Two bosons and an impurity in a one-dimensional trap

Two identical bosons A of mass 1 and an atom B of mass 4 move on a continuous line, each in a harmonic trap with ħ = ω = 1. Pairs repel by gδ(x − x′), with g(AA) = 5 and g(AB) = 0.5. E is the second level of even parity of the internal motion, without the centre of mass's ½.

Bounds are rounded outwards (lower ones down, upper ones up). Gaps come from the printed numbers.

In mass-scaled coordinates this is a plane oscillator, where a pair of reduced mass μ makes a δ line of strength γ = g√μ: 5√(1/2) = 3.5355 for AA and 0.5√(4/5) = 0.44721 for AB. Each ordering fills a wedge of angle φ, with cos²φ = (1/2) × (4/5)/1² = 2/5 (50.768°) for AAB and cos²φ = (4/5) × (4/5)/4² = 1/25 (78.463°) for ABA. Free levels are 1, 3, 3, 5, 5, 5, 7, 7, …, and hard cores on all three pairs give 1 + 180°/50.768° in AAB, so 3 ≤ E ≤ 4.546.

In the free states with (2, 0) and (0, 2) quanta along and across AA, √π V = 3.5355 × [[1, 0], [0, 1/2]] + 2 × 0.44721 × [[17/50, 9/25], [9/25, 11/25]] ≈ [[3.840, 0.322], [0.322, 2.161]], with eigenvalues 2.101 and 3.900, so first order estimates 3 + 2.101/√π = 4.185.

Weinstein weakens each line by letting it act on only n Hermite modes. With G their free resolvent, each negative eigenvalue of 1/γ + G(ε) is a level lifted above ε. Take ε = 3.07 and the mode exp(−x²/2), which leaves 2.57 for the motion across. On one line G = Γ(−1.035)/2Γ(−0.535) = −3.9605. Between lines √π G = Σⱼ C(2j, j) 4⁻ʲ cos²ʲφ/(2j + 1 − ε):
AA and AB: −1/2.07 − (1/5)/0.07 + (3/50)/1.93 + (1/50)/3.93 + (7/1000)/5.93 + …, so the whole series gives G = −1.8632
AB and the other AB: −1/2.07 − (1/50)/0.07 + (3/5000)/1.93 + 2.00×10⁻⁵/3.93 + 7.00×10⁻⁷/5.93 + …, so G = −0.4336.
On AA and the normalized sum of the AB modes (whose coupling to AA gains √2), 1/γ + G = [[0.2828 − 3.9605, −2.6350], [−2.6350, 2.2361 − 3.9605 − 0.4336]], with eigenvalues −5.66 and −0.175. Of three free levels under 3.07, one can stay, so E ≥ 3.07. At 3.12, [[−1.988, −1.675], [−1.675, −0.395]] lifts one of three, too few.

Rayleigh–Ritz with polynomials in each wedge's polar coordinates gives upper bounds. Gaps are relative to the shift from 3, about 0.689.
n | trial functions | lower | upper | gap | time
1 | hard cores | 3.07 | 4.55 | 215% | 60 ms
2 | 15 | 3.685 | 3.727 | 6.1% | 70 ms
4 | 45 | 3.68816 | 3.68867 | 0.074% | 90 ms
8 | 91 | 3.68852 | 3.68867 | 0.022% | 0.13 s
16 | 191 | 3.688619 | 3.688662 | 0.0062% | 0.24 s
32 | 305 | 3.688647 | 3.688662 | 0.0022% | 0.62 s
So 3.688647 ≤ E ≤ 3.688662. Eight modes give 3.013 without AA (whose trial ⟨V⟩ is 0.281) and 3.607 without AB (whose trial ⟨V⟩ is 0.031).

The same methods enclose the other low levels of this symmetry.
level | free | bounds (lower at n = 8) | all cores hard
lowest | 1 | [2.04744, 2.04807] | 1 + 180°/78.463° ≈ 3.294 in ABA
third | 3 | [3.9580, 3.9594] | 3 + 180°/78.463° ≈ 5.294 in ABA
fourth | 5 | [5.61799, 5.61834] | 3 + 180°/50.768° ≈ 6.546 in AAB
fifth | 5 | [5.87561, 5.87576] | 5 + 180°/78.463° ≈ 7.294 in ABA
sixth | 5 | [5.8954, 5.8976] | 1 + 540°/78.463° ≈ 7.882 in ABA

Scaling all couplings:
g(AA), g(AB) | lower at n = 16 | upper
0.5, 0.05 | 3.1148631 | 3.1148640
2.5, 0.25 | 3.463528 | 3.463558
10, 1 | 3.887977 | 3.888017
50, 5 | 4.278097 | 4.278109